Local-energy lower bounds in the M = 0⁺ sector of charges −3, −2, +3 with masses 1, 2, 1 in a plane

Particles 1, 2 and 3 have charges −3, −2, +3 and masses 1, 2, 1, and move in a continuous plane, with 1/r potentials. With ħ = 1,
H = p₁²/2 + p₂²/4 + p₃²/2 − 9/r₁ − 6/r₂ + 6/r₁₂,
where r₁ and r₂ are measured from particle 3 and p₃ = −p₁ − p₂.
The M = 0⁺ sector has angular momentum 0 and even parity under reflection. Its continuum starts at E∞ = −81, the 1s energy of the pair (1, 3), whose reduced mass is 0.5. Bound the bottom E₁ of its spectrum from below without knowing any higher level, with gaps relative to |E∞|.

Bounds and the final range are rounded outwards (lower ends down, upper ends up). Gaps come from the printed numbers.

Barta's inequality. Take φ = exp(−S), which needn't be normalizable. Writing ψ = φf gives ⟨H⟩ = ∫ |φ|² Σᵢ|∇ᵢf|²/(2mᵢ) + ⟨Hφ/φ⟩, so E₁ is at least the infimum of the local energy Hφ/φ = V + Σᵢ(ΔᵢS − |∇ᵢS|²)/(2mᵢ). The poles of the potential V cancel if S's slope in each distance is exactly that pair's reduced mass times its attraction, divided by ½ (in a plane), here 0.5 × 9/0.5, (2/3) × 6/0.5 and −(2/3) × 6/0.5. That gives S₀ = 9r₁ + 8r₂ − 8r₁₂ and, with θᵢ the angle at particle i,
Hφ/φ = −177 + 72 cos θ₁ + 32 cos θ₂ − 72 cos θ₃.
This is least on a straight line, since a stationary triangle would need all three cosines' coefficients to share a strict sign. With particle 1, 2 or 3 in the middle it is −289, −209 or −1, so E₁ ≥ −289. Dropping the repulsion and p₃² gives −306, which is worse. From above, 126 Hylleraas terms give E₁ ≤ −83.68.

Cubic corrections. Take S = S₀ + P/(ℓ² + r₁² + r₂²) with ℓ = 0.2, where the cubic P leaves those slopes unchanged wherever two particles meet. Hφ/φ is concave in P, so the best P solves a convex problem. Its terms were dropped one at a time, always the one least missed on a sample of triangles. The table admits them in the reverse order, and gives the best bound so far:
term added | E₁ ≥ | gap/|E∞|
r₁₂² | −289 | 2.5
r₂(r₁² − r₁₂²) | −210 | 1.6
r₁³ | −191 | 1.3
r₁₂³ | −190 | 1.3
r₁(r₂² − r₁₂²) | −186 | 1.3
[r₁r₂(r₁ + r₂ − r₁₂) + r₁₂(r₁² + r₂²)/2] | −182.5 | 1.2
r₂³ | −166.7 | 1.0
r₂² | −164.3 | 1.0
r₁₂(r₁² − r₂²) | −160.2 | 0.94
r₁² | −160.2 | 0.94
With all the terms, ℓ = 0.04 gives −197, ℓ = 0.09 gives −172 and ℓ = 0.5 gives −193.

Certificates. Clearing denominators turns Hφ/φ − E into a polynomial of degree 11, and its Bernstein coefficients are checked to be nonnegative on boxes of size and shape that cover all triangles, however large. With P's coefficients rounded, which can cost a little,
P = 1.2r₁₂² − 5.4r₂(r₁² − r₁₂²) proves E₁ ≥ −214;
P = 1.6r₁₂² − 2.8r₁³ − 2.2r₂(r₁² − r₁₂²) proves E₁ ≥ −195;
P = 0.632r₂² + 1.65r₁₂² − 6.87r₁³ − 4.65r₂³ − 5.77r₁₂³ − 6.46r₁(r₂² − r₁₂²) − 10.2r₂(r₁² − r₁₂²) + 2.54r₁₂(r₁² − r₂²) + 10[r₁r₂(r₁ + r₂ − r₁₂) + r₁₂(r₁² + r₂²)/2] proves E₁ ≥ −160.7. On a few triangles, the local energy of S₀ compares as follows with that for the last P, whose three parts use the unrounded slopes:
r₁, r₂, r₁₂ | Hφ/φ for S₀ | S's three slopes | V | terms linear in S | quadratic term | Hφ/φ
0.07, 0.14, 0.07 | −289 | 8.01, 7.22, −1.85 | −86 | 145 | −172 | −113
0.07, 0.14, 0.14 | −149 | 7.86, 7.04, 1.87 | −128.57 | 123.04 | −124.80 | −130.33
0.07, 0.14, 0.21 | −1 | 8.33, 7.67, 2.95 | −143 | 115 | −92 | −120
0.07, 0.35, 0.28 | −289 | 8.62, 1.71, 3.43 | −124 | 133 | −73 | −64
0.14, 0.07, 0.07 | −209 | 4.75, 8.85, −1.26 | −64 | 141 | −124 | −47
0.21, 0.28, 0.35 | −108 | 4.45, 3.85, 3.82 | −47 | −6 | −58 | −111
0.35, 0.14, 0.28 | −167 | 0.928, 8.02, 3.61 | −47 | 52 | −62 | −57
0.42, 0.56, 0.7 | −108 | 4.71, 3.30, 2.14 | −24 | −7 | −43 | −74

What holds the cubic bound down at ℓ = 0.2. The dual optimum (uncertified) is a distribution over the triangles where Hφ/φ is least. Each row merges nearby triangles and shows the heaviest:
weight | r₁, r₂, r₁₂
37% | 0.119, 0.173, 0.255
33% | 0.0528, 0.0528, ≈ 0 (flat)
12% | infinitely large, as 1.00 : 1.00 : ≈ 0 (flat)
10% | infinitely large, as ≈ 0 : 1.00 : 1.00 (flat)
4% | 0.160, ≈ 0, 0.160 (flat)
3% | ≈ 0, 0.139, 0.139 (flat)
1% | all others

Higher degrees. Take S = S₀ + P/(ℓ² + r₁² + r₂²)ⁿ, with P of degree 2n + 1 and ℓ from a coarse scan:
n | coefficients | ℓ | E₁ ≥ | gap/|E∞| | seconds
1 | 10 | 0.2 | −160.2 | 0.94 | 0.6
2 | 40 | 0.2 | −96.7 | 0.16 | 5
3 | 98 | 0.1 | −87.02 | 0.041 | 20
So −87.02 ≤ E₁ ≤ −83.68. The binding energy lies between 2.68 and 6.02.